Saturation field of competing exchange on a six-coordinated trigonal net, J = (1, 1, −1)

Spins 1/2 sit on an infinite six-coordinated trigonal net. Its 3D cell has three sites (A1 to A3), and A2(0,1,0) is A2 shifted by (0,1,0) cells. Each cell's nine bonds form three symmetry classes:
class 1, J₁ = 1: A1–A2, A1–A3, A2–A3 (making triangles)
class 2, J₂ = 1: A1–A2(0,1,0), A1–A3(1,1,1), A2–A3(1,0,0) (making chains)
class 3, J₃ = −1: A1–A1(0,0,1), A2–A2(0,0,1), A3–A3(0,0,1) (making chains)
H = Σ J Sᵢ·Sⱼ − h Σ Sᶻᵢ counts each bond once, with ħ = 1. Bound h*, the least h at which the fully polarized state is a ground state.

Bounds are rounded outwards (lower ones down, upper ones up). Gaps come from the printed bounds.

Let p₁, p₂, p₃ average the singlet projector Π = 1/4 − S·S by class, and n average ν = 1/2 − Sᶻ. A cell's energy exceeds the polarized state's by −3p₁ − 3p₂ + 3p₃ + 3hn. Since 0 ≤ Πᵢⱼ ≤ νᵢ + νⱼ, and the antiferromagnetic couplings sum to 4 at A1, h* ≤ 4.

Give a magnon, or one flipped spin, the amplitudes u = −1, 0, 1 on A1, A2, A3 in every cell. A bond's Π is then (Δu)²/2, and by class Σ(Δu)² is 2 × 1² + 2² = 6, 2 × 1² + 2² = 6 and 0. So h* ≥ (6 + 6)/(2 × 2) = 3.

This optimized state lies below the polarized one for h under its entry, by interval arithmetic.
state | h* ≥
one magnon, with Bloch phases (114°, 115°, 16°) per cell | 3.039
A search for compact bound states of two, three or four magnons found none that beats one magnon.

Spread the coefficients of −3p₁ − 3p₂ + 3p₃ + 3hn over a cluster to make an operator W, perhaps with added terms whose weights cancel over equivalent places. If W ≥ 0, then summing its symmetry copies shows that no state lies below the polarized one, so h* ≤ h. Here is one of 12 clusters tried with tuned weights, the best trade-off of bound and simplicity in its size range:
I, A1 with four of its six neighbours and two further sites: A1, A2, A3, A2(0,1,0), A3(1,1,1), A2(0,1,1), A3(1,1,0)
The table has the best h at which a search by Newton's method certified each, to 0.001, with the number of free weights in brackets.
cluster | sites | equal weights | tuned weights | added pair terms | added three-site terms | gap relative to 3.039 | seconds
I | 7 | 5.087 | 3.040 (5) | 3.040 (11) | 3.040 (20) | 0.033% | 0.8

At h = 3.05, number the sites of I from 1 to 7 and share out these weights evenly:
Π, class 1, total −3: −2 over 1–2, 1–3; −1 over 2–3
Π, class 2, total −3: −2 over 1–4, 1–5; −1 over 4–7, 5–6
Π, class 3, total 3: 3 over 4–6, 5–7
ν, total 9.15: 3.08 over 1; 3.01 over 2, 3; 2.32 over 4, 5; 0.74 over 6, 7
With 1 to 6 flipped spins, W's lowest levels are 0.0040, 0.0095, 0.19, 0.97, 1.9, 3.8, and no other sector of flipped spins goes below the least of them. Interval Cholesky factorization proves W ≥ 0.0040 outside the polarized state, where it vanishes, so h* ≤ 3.05. The table's 3.040 comes from a separate certificate at that h, with the weights tuned to seven decimals.

The best upper bound is the table's entry for I with tuned weights, whose certificate isn't printed. So 3.039 ≤ h* ≤ 3.040. The two sides are only 0.001 apart.